Bounds on the magnetization of the ionic Hubbard model on a chain with triangles, 7-rings and five sites per cell at n = 1

Spin-½ electrons move on an infinite one-dimensional lattice with sites A, B, C, D and E in each cell. Each cell's bonds, with the far end's cell offset in brackets, are of four types:
  α: A–C, C–D
  β: B–D, B–A(1)
  γ: D–E, A–E(1)
  δ: D–A(1)
Coordination numbers are 4 for A and D, and 2 for B, C and E.

  H = −Σ_bonds t T_ij + Σ_sites [U d_i + ε n_i],

with T_ij = Σ_σ (c†_iσ c_jσ + h.c.), n_i = n_i↑ + n_i↓ and d_i = n_i↑ n_i↓. Here t = 1 and U = 5; ε = 0.5 on A and D; ε = −0.5 on B, C and E. There is n = 1 electron per site. Let m be twice the total Sᶻ per site, and e(m) the lowest energy per site at that m. How large can m be in a ground state, with and without a field term −b m?

Bounds are rounded outwards (lower ones down, upper ones up), and the lines' intercepts down. Percentages come from the printed numbers, and the percentage of saturation is rounded up.

Lower bounds come from Anderson's argument. In a symmetry-averaged state equivalent terms have equal means, so one cell of H − μ Σ n_i − 2bSᶻ has the same mean as any cluster operator h with the same total coefficient for each type of term. That mean is at least the lowest level of h over all particle numbers, or the sum of these if several clusters share h. The equivalent sites are A ~ D. The coefficients are optimized on the sites B0 C0 D0 A1 (I) and B0 D0 E0 A1 (II), and then on B0 C0 D0 E0 A1 C1 E2, in 1 s a point. Sites are named by position, so B1 is site B of cell 1. Upper bounds are from matrix-product states of bond dimension up to 56. The gap between the two is given relative to the energy 0.571 that the lowest trial state gains over uncorrelated sites, filled at random so as to minimize just the on-site terms. These have energy −0.100.

At m = 1/5, with sites numbered from 1 as listed, the coefficients on four sites, at μ = 2.3 and b = 0.28, round to
  h on I = −2 T_23 − 0.77 T_13 − 0.23 T_14 − 0.5 T_34 + 5.02 d_3 − 0.02 d_4 + 2.5 d_1 + 5 d_2 − 1.8 n_3 − 1.4 n_1 − 2.8 n_2 − 0.52 Sᶻ_3 − 0.04 Sᶻ_4 − 0.28 Sᶻ_1 − 0.56 Sᶻ_2.
  h on II = −0.77 T_12 − 0.23 T_14 − 2 T_23 − 0.5 T_24 + 5.02 d_2 − 0.02 d_4 + 2.5 d_1 + 5 d_3 − 1.8 n_2 − 1.4 n_1 − 2.8 n_3 − 0.52 Sᶻ_2 − 0.04 Sᶻ_4 − 0.28 Sᶻ_1 − 0.56 Sᶻ_3.
With 0, 1, 2, … electrons the lowest levels are about 0.00, −4.73, −7.35, −8.700, −8.699, −8.692, −7.52, −4.66, 0.50 on I; 0.00, −4.73, −7.35, −8.700, −8.699, −8.692, −7.52, −4.66, 0.50 on II. The proved minima give e ≥ [−8.6997 − 8.6997 + 2.3 × 5 + 0.28]/5 ≥ −1.124. A separate certificate, not shown, has less rounded coefficients, and its own minima over all particle numbers give −1.123.

At m = 13/15, the coefficients on four sites, at μ = 2.43 and b = 1.48, round to
  h on I = −2 T_23 − 0.59 T_13 − 0.41 T_14 − 0.5 T_34 + 5.22 d_3 − 0.22 d_4 + 2.48 d_1 + 5 d_2 − 2.08 n_3 + 0.15 n_4 − 1.46 n_1 − 2.93 n_2 − 2.37 Sᶻ_3 − 0.59 Sᶻ_4 − 1.49 Sᶻ_1 − 2.96 Sᶻ_2.
  h on II = −0.59 T_12 − 0.41 T_14 − 2 T_23 − 0.5 T_24 + 5.22 d_2 − 0.22 d_4 + 2.52 d_1 + 5 d_3 − 2.08 n_2 + 0.15 n_4 − 1.47 n_1 − 2.93 n_3 − 2.37 Sᶻ_2 − 0.59 Sᶻ_4 − 1.47 Sᶻ_1 − 2.96 Sᶻ_3.
The levels are about 0.00, −5.97, −8.56, −10.025, −10.031, −10.030, −8.40, −6.20, −0.16 on I; 0.00, −5.97, −8.56, −10.025, −10.029, −10.028, −8.39, −6.18, −0.14 on II. The proved minima give e ≥ [−10.0309 − 10.0295 + 2.43 × 5 + 1.48 × 13/3]/5 ≥ −0.300. A separate certificate with less rounded coefficients gives −0.299.

The table's other lower bounds, including all those on 7 sites, come from separate certificates that are not shown. Unless stated otherwise, what follows uses the better lower bound in each row. Full polarization is m = 1. Each certificate holds at every m, as a line of slope b below e(m).
m | lower bound, 4 sites | lower bound, 7 sites | upper bound | gap | the better bound's line
0 | −1.127 | −0.794 | −0.665 | 23% | −0.794
1/5 | −1.123 | −0.794 | −0.671 | 22% | −0.794
2/5 | −0.937 | −0.762 | −0.605 | 27% | −1.093 + 0.826m
3/5 | −0.694 | −0.587 | −0.499 | 15% | −1.115 + 0.88m
4/5 | −0.397 | −0.358 | −0.307 | 8.9% | −1.389 + 1.288m
13/15 | −0.299 | −0.272 | −0.239 | 5.8% | −1.389 + 1.288m
The fully polarized state is a single product state, with e(1) = −0.1 exactly.

Without a field, no line may lie above a trial energy at the ground state's m. Here the state with m = 1/5 reaches −0.671, so m ≤ (−0.671 + 1.115)/0.88 ≤ 0.51. That is 51% of saturation at most. By convexity and spin reversal e(0) is the minimum, so full polarization costs at least −0.100 + 0.671 = 0.571 and at most −0.100 + 0.794 = 0.694 per site. To beat the state with m = 13/15, saturation needs b ≥ (−0.100 + 0.239)/(2/15) ≥ 1.042.

In a field, m minimizes e − bm. A line a + sm and a trial value Φ of e − bm then require a + (s − b)m ≤ Φ.
  At b = 0.3 the state with m = 1/5 reaches −0.731, so m ≤ (−0.731 + 1.115)/(0.88 − 0.3) ≤ 0.67.
  At b = 0.5 the state with m = 2/5 reaches −0.805, so m ≥ (−0.805 + 0.794)/(0 − 0.5) ≥ 0.02 and m ≤ (−0.805 + 1.389)/(1.288 − 0.5) ≤ 0.75.
  At b = 0.8 the state with m = 3/5 reaches −0.979, so m ≥ (−0.979 + 0.794)/(0 − 0.8) ≥ 0.23 and m ≤ (−0.979 + 1.389)/(1.288 − 0.8) ≤ 0.85.
  At b = 1 the state with m = 4/5 reaches −1.107, so m ≥ (−1.107 + 0.794)/(0 − 1) ≥ 0.31 and m ≤ (−1.107 + 1.389)/(1.288 − 1) ≤ 0.98.

Convexity also brackets the field that holds a given m between chords (lower limits under 0.01 are left out):
  m = 1/5: b ≤ (−0.499 + 0.794)/0.4 ≤ 0.74
  m = 2/5: b ≤ (−0.100 + 0.762)/0.6 ≤ 1.11
  m = 3/5: b ≥ (−0.587 + 0.671)/0.4 ≥ 0.21 and b ≤ (−0.100 + 0.587)/0.4 ≤ 1.22
  m = 4/5: b ≥ (−0.358 + 0.499)/0.2 ≥ 0.70 and b ≤ (−0.100 + 0.358)/0.2 ≤ 1.29
  m = 13/15: b ≥ (−0.272 + 0.499)/(4/15) ≥ 0.85 and b ≤ (−0.100 + 0.272)/(2/15) ≤ 1.29